Local energies for the transverse-field Ising model on two triangles that share a side

The bonds ⟨ij⟩ are 1–2, 1–3, 2–3, 2–4, 3–4. With Pauli matrices, H = Σ J ZᵢZⱼ − Σ h Xᵢ. Enclose the lowest eigenvalue E₀ for
  (a) J = −1; h = 3
  (b) J = 1; h = 1

Bounds are rounded outwards (lower ones down, upper ones up). Percentages come from the rounded numbers as printed.

(a) No off-diagonal element is positive, so by Perron–Frobenius some ground state is nonnegative and has every symmetry. Up to the site permutations (1 4) and (2 3), and flipping all spins, the amplitudes (with their weights) are ψ₁ on ↑↑↑↑ (2), ψ₂ on ↓↑↑↑ (4), ψ₃ on ↑↓↑↑ (4), ψ₄ on ↓↓↑↑ (4), ψ₅ on ↓↑↑↓ (2). The weight w counts the configurations that share an amplitude. H is symmetric for the squared norm Σ wψ², and ⟨H⟩ = Σ wψ(Hψ)/Σ wψ². On the amplitudes, H acts as
  (Hψ)₁ = −5ψ₁ − 6ψ₂ − 6ψ₃
  (Hψ)₂ = −3ψ₁ − ψ₂ − 6ψ₄ − 3ψ₅
  (Hψ)₃ = −3ψ₁ + ψ₃ − 6ψ₄ − 3ψ₅
  (Hψ)₄ = −6ψ₂ − 6ψ₃ + ψ₄
  (Hψ)₅ = −6ψ₂ − 6ψ₃ + 3ψ₅
The row sums are −17, −13, −11, −11, −9, so E₀ ≥ −17 (Gershgorin).

For any positive ψ, the lowest level is a weighted average of the entry-by-entry ratios Hψ/ψ, as the overlap of ψ with that nonnegative ground state shows. So the least ratio is a lower bound (Barta), while ⟨H⟩ is an upper bound. ψ = (5, 4, 3, 3, 3) gives Hψ = (−67, −46, −39, −39, −33), with ratios −13.4, −11.5, −13, −13, −11. The least gives E₀ ≥ −67/5 = −13.4, and ⟨H⟩ = (−670 − 736 − 468 − 468 − 198)/(50 + 64 + 36 + 36 + 18) = −635/51 ≤ −12.4509.

ψ = (10, 7, 6, 6, 5) gives Hψ = (−128, −88, −75, −72, −63), with ratios of about −12.8, −12.57, −12.5, −12, −12.6. The least gives E₀ ≥ −64/5 = −12.8, and ⟨H⟩ = (−2560 − 2464 − 1800 − 1728 − 630)/(200 + 196 + 144 + 144 + 50) = −4591/367 ≤ −12.5095.

ψ = (50, 34, 29, 28, 25) gives Hψ = (−628, −427, −364, −350, −303), with ratios of about −12.56, −12.56, −12.55, −12.5, −12.12. The least gives E₀ ≥ −12.56, and ⟨H⟩ = (−62800 − 58072 − 42224 − 39200 − 15150)/(5000 + 4624 + 3364 + 3136 + 1250) ≤ −12.5155.

Hence −12.56 ≤ E₀ ≤ −12.5155, a gap of 0.59% of the trial energy's depth below the best unsymmetrized configuration (at −5). Numerically (uncertified) E₀ ≈ −12.5164, so the lower bound has 98% of the slack.

(b) Now
  (Hψ)₁ = 5ψ₁ − 2ψ₂ − 2ψ₃
  (Hψ)₂ = −ψ₁ + ψ₂ − 2ψ₄ − ψ₅
  (Hψ)₃ = −ψ₁ − ψ₃ − 2ψ₄ − ψ₅
  (Hψ)₄ = −2ψ₂ − 2ψ₃ − ψ₄
  (Hψ)₅ = −2ψ₂ − 2ψ₃ − 3ψ₅
The row sums are 1, −3, −5, −5, −7, so E₀ ≥ −7.

ψ = (1, 2, 3, 3, 5) gives Hψ = (−5, −10, −15, −13, −25), with ratios of about −5, −5, −5, −4.33, −5. The least gives E₀ ≥ −5, and ⟨H⟩ = (−10 − 80 − 180 − 156 − 250)/(2 + 16 + 36 + 36 + 50) = −169/35 ≤ −4.8285.

ψ = (17, 33, 50, 43, 90) gives Hψ = (−81, −160, −243, −209, −436), with ratios of about −4.76, −4.85, −4.86, −4.86, −4.84. The least gives E₀ ≥ −209/43 ≥ −4.8605, and ⟨H⟩ = (−2754 − 21120 − 48600 − 35948 − 78480)/(578 + 4356 + 10000 + 7396 + 16200) ≤ −4.8508.

Hence −4.8605 ≤ E₀ ≤ −4.8508, a gap of 0.52% of the trial energy's depth below the best unsymmetrized configuration (at −3). Numerically E₀ ≈ −4.85085, so the lower bound has over 99% of the slack.